Sturm sequences for a spin-1 condensate of nine atoms

Three boson modes hold 9 atoms with n₊ = n₋, and H = Un₀n₊ + δn₊ + g(a₊†a₋†a₀² + h.c.). Enclose the two lowest levels E₀ and E₁ for
  (a) U = 3, δ = −3, g = 2
  (b) U = 1, δ = 1, g = 3
  (c) U = 2, δ = −1, g = 3
  (d) U = 1, δ = 1, g = 1

Bounds are rounded outwards (lower ones down, upper ones up), and square roots are rounded up. Percentages come from the rounded numbers as printed, and are rounded up.

(a) In the states with n₊ = k, for k = 0 to 4, H is tridiagonal, and the squared element from k to k + 1 is cₖ = g²(k + 1)²(9 − 2k)(8 − 2k). The diagonal is d = (0, 18, 24, 18, 0), and c = (288, 672, 720, 384). With √c ≤ (17, 26, 26.9, 19.6), Gershgorin gives E₀ ≥ −28.9. Gaussian elimination writes H − E as a sum of squares, weighted by the pivots q₀ = d₀ − E and qₖ₊₁ = dₖ₊₁ − E − cₖ/qₖ. By Sylvester's law of inertia, as many are negative as there are levels below E. They are exact fractions, shown rounded:
E | pivots (rounded) | levels below E
−24.6 | 24.60, 30.89, 26.85, 15.78, 0.27 | 0
−24.5 | 24.50, 30.74, 26.64, 15.48, −0.31 | 1
−11.3 | 11.30, 3.81, −140.93, 34.41, 0.14 | 1
−11.2 | 11.20, 3.49, −157.59, 33.77, −0.17 | 2
So −24.6 < E₀ < −24.5 and −11.3 < E₁ < −11.2. E₁ − E₀ is 13.3 to within 0.8%.

(b) The diagonal is d = (0, 8, 12, 12, 8), and c = (648, 1512, 1620, 864). With √c ≤ (25.5, 38.9, 40.3, 29.4), Gershgorin gives E₀ ≥ −67.2.
E | pivots (rounded) | levels below E
−53 | 53.00, 48.77, 34.00, 17.35, 11.21 | 0
−52 | 52.00, 47.54, 32.19, 13.68, −3.16 | 1
−21 | 21.00, −1.86, 847.15, 31.09, 1.21 | 1
−20 | 20.00, −4.40, 375.64, 27.69, −3.21 | 2
So −53 < E₀ < −52 and −21 < E₁ < −20. E₁ − E₀ is 32 to within 3.2%.

(c) The diagonal is d = (0, 13, 18, 15, 4), and c = (648, 1512, 1620, 864). With √c ≤ (25.5, 38.9, 40.3, 29.4), Gershgorin gives E₀ ≥ −61.2.
E | pivots (rounded) | levels below E
−49 | 49.00, 48.78, 36.00, 19.00, 7.53 | 0
−48 | 48.00, 47.50, 34.17, 15.59, −3.43 | 1
−21 | 21.00, 3.14, −442.09, 39.66, 3.22 | 1
−20 | 20.00, 0.60, −2482.00, 35.65, −0.23 | 2
So −49 < E₀ < −48 and −21 < E₁ < −20. E₁ − E₀ is 28 to within 3.6%.

(d) The diagonal is d = (0, 8, 12, 12, 8), and c = (72, 168, 180, 96). With √c ≤ (8.5, 13, 13.5, 9.8), Gershgorin gives E₀ ≥ −14.5.
E | pivots (rounded) | levels below E
−11.2 | 11.20, 12.77, 10.05, 5.28, 1.02 | 0
−11.1 | 11.10, 12.61, 9.78, 4.70, −1.34 | 1
−3.1 | 3.10, −12.13, 28.95, 8.88, 0.29 | 1
−3 | 3.00, −13.00, 27.92, 8.55, −0.22 | 2
So −11.2 < E₀ < −11.1 and −3.1 < E₁ < −3. E₁ − E₀ is 8.1 to within 1.3%.